Partition function of an Ising spin glass on a random cubic graph

Spins σ = ±1 on sites a to l have H = −ΣJσσ′ over 18 bonds.
J = 1: be, bk, de, dl, hj
J = −1: af, cf, eg, fg, il
J = 2: aj, ak, bc, cg, dh, ij, ik
J = −2: hl
Bound ln Z at kT = 2.

Bounds are rounded outwards (lower ones down, upper ones up), and the gaps between them come from the printed numbers.

As a trial state, keep only the tree ak, bc, bk, cf, cg, de, dh, hl, ij, ik, il. Correlations multiply along it, with t₁ = tanh(1/2) = 0.4621 and t₂ = tanh(1) = 0.7616, so the other bonds' J⟨σσ⟩ are: af via kbc, t₁²t₂²; aj via ki, 2t₂³; be via kilhd, t₁³t₂³; dl via h, −t₂²; eg via dhlikbc, −t₁³t₂⁵; fg via c, t₁t₂; hj via li, t₁t₂². Gibbs–Bogoliubov adds (t₁t₂ − t₂² + t₁t₂² + 2t₂³ + t₁²t₂² + t₁³t₂³ − t₁³t₂⁵)/T to 12 ln 2 + 7 ln cosh(1) + 4 ln cosh(1/2), so ln Z ≥ 12.367. Retuning the tree's correlations gives 12.916, with cf moving most, to −0.84.

If a random tree contains each bond with probability ρ, then H is the mean of tree models with couplings J/ρ, and convexity bounds ln Z from above. With the two trees
aj, ak, bc, be, bk, cf, dh, fg, hj, hl, ik
af, aj, bc, cg, de, dh, dl, eg, ij, ik, il
equally likely, ln Z ≤ 12 ln 2 + 9 ln cosh(1) + 2 ln cosh(2) ≤ 14.872. Weighting all spanning trees by Π|J| makes ρ = |J| times the effective resistance: it runs from about 0.43 on dl to about 0.74 on bc. The unrounded values give 14.850.

Any n sites can hold Σρ ≤ n − 1, and within that limit the best ρ evens out |J|/ρ. Taking the densest part each time, and then contracting it, gives the bonds among a, i, j, k, with Σ|J| = 8 for three tree bonds; then dh, dl, hl, with Σ|J| = 5 for two tree bonds; then the rest, with Σ|J| = 13 for six tree bonds. So ln Z ≤ 12 ln 2 + 3 ln cosh(4/3) + 2 ln cosh(5/4) + 6 ln cosh(13/12) ≤ 14.704, whatever the signs.

Splitting Z by the relative signs of some spins merges them into one, which feels the sum of their fields. Each line bounds one branch's ln Z with its own best ρ, after any constant ΣJσσ′/T among the merged spins.
d = l: field e − i; 1/2 + 11 ln 2 + 3 ln cosh(4/3) + 6 ln cosh(1) + ln cosh(1/2) ≤ 12.970
d = −l: field e + 4h + i; −1/2 + 11 ln 2 + ln cosh(2) + 3 ln cosh(4/3) + 6 ln cosh(13/12) ≤ 13.564
d = l = j: field 2a + e + h + i; 1/2 + 10 ln 2 + 3 ln cosh(7/6) + 5 ln cosh(11/10) + ln cosh(1/2) ≤ 11.8095
d = l = −j: field −2a + e − h − 3i; 1/2 + 10 ln 2 + 3 ln cosh(3/2) + 5 ln cosh(11/10) + ln cosh(1/2) ≤ 12.6776
d = −l = j: field 2a + e + 5h + 3i; −1/2 + 10 ln 2 + ln cosh(5/2) + 3 ln cosh(3/2) + 5 ln cosh(11/10) ≤ 13.3711
d = −l = −j: field −2a + e + 3h − i; −1/2 + 10 ln 2 + ln cosh(3/2) + 3 ln cosh(7/6) + 5 ln cosh(11/10) ≤ 11.5449
d = l = j = k: field 4a + b + e + h + 3i; 1/2 + 9 ln 2 + ln cosh(2) + ln cosh(3/2) + 5 ln cosh(11/10) + ln cosh(1/2) ≤ 11.5986
d = l = j = −k: field −b + e + h − i; 1/2 + 9 ln 2 + 5 ln cosh(1) + 3 ln cosh(1/2) ≤ 9.2676
d = l = −j = k: field b + e − h − i; 1/2 + 9 ln 2 + 5 ln cosh(1) + 3 ln cosh(1/2) ≤ 9.2676
d = l = −j = −k: field −4a − b + e − h − 5i; 1/2 + 9 ln 2 + ln cosh(5/2) + ln cosh(2) + 5 ln cosh(11/10) + ln cosh(1/2) ≤ 12.5567
d = −l = j = k: field 4a + b + e + 5h + 5i; −1/2 + 9 ln 2 + 2 ln cosh(5/2) + ln cosh(2) + 5 ln cosh(11/10) ≤ 13.2502
d = −l = j = −k: field −b + e + 5h + i; −1/2 + 9 ln 2 + ln cosh(5/2) + 5 ln cosh(1) + 2 ln cosh(1/2) ≤ 9.9611
d = −l = −j = k: field b + e + 3h + i; −1/2 + 9 ln 2 + ln cosh(3/2) + 5 ln cosh(1) + 2 ln cosh(1/2) ≤ 9.0029
d = −l = −j = −k: field −4a − b + e + 3h − 3i; −1/2 + 9 ln 2 + ln cosh(2) + 2 ln cosh(3/2) + 5 ln cosh(11/10) ≤ 11.3339
The table sums Z over these branches and those of further splits, giving each its own retuned tree for the lower bound. The spins are picked greedily for the upper bound, in an untimed search. Gaps are relative to ln Z − 12 ln 2, which by enumeration is 4.843.
spins merged | ln Z ≥ | ln Z ≤ | gap | time
dl | 12.992 | 14.004 | 21% | 0.1 s
dlj | 13.017 | 13.998 | 20% | 0.2 s
dljk | 13.042 | 13.907 | 18% | 0.3 s
dljke | 13.097 | 13.733 | 13% | 0.5 s
dljkec | 13.145 | 13.377 | 4.8% | 0.8 s
dljkecf | 13.161 | 13.162 | 0.021% | 0.2 s

Of two rings of 3 bonds, dhl is frustrated; of three rings of 4 bonds, bcge is frustrated. Enumeration gives the levels −22 (×2), −20 (×4), −18 (×14), −16 (×24), … and ln Z = 13.161. Bethe's choice ρ = 1 gives 12.989, which the bounds already show to be too low. At other temperatures, without branching, ln Z is bounded as follows.
T | tree ≥ | exact | reweighted ≤
8 | 8.56 | 8.64 | 8.80
4 | 9.36 | 9.61 | 10.15
1 | 23.01 | 23.06 | 26.80
1/2 | 44.73 | 44.73 | 52.70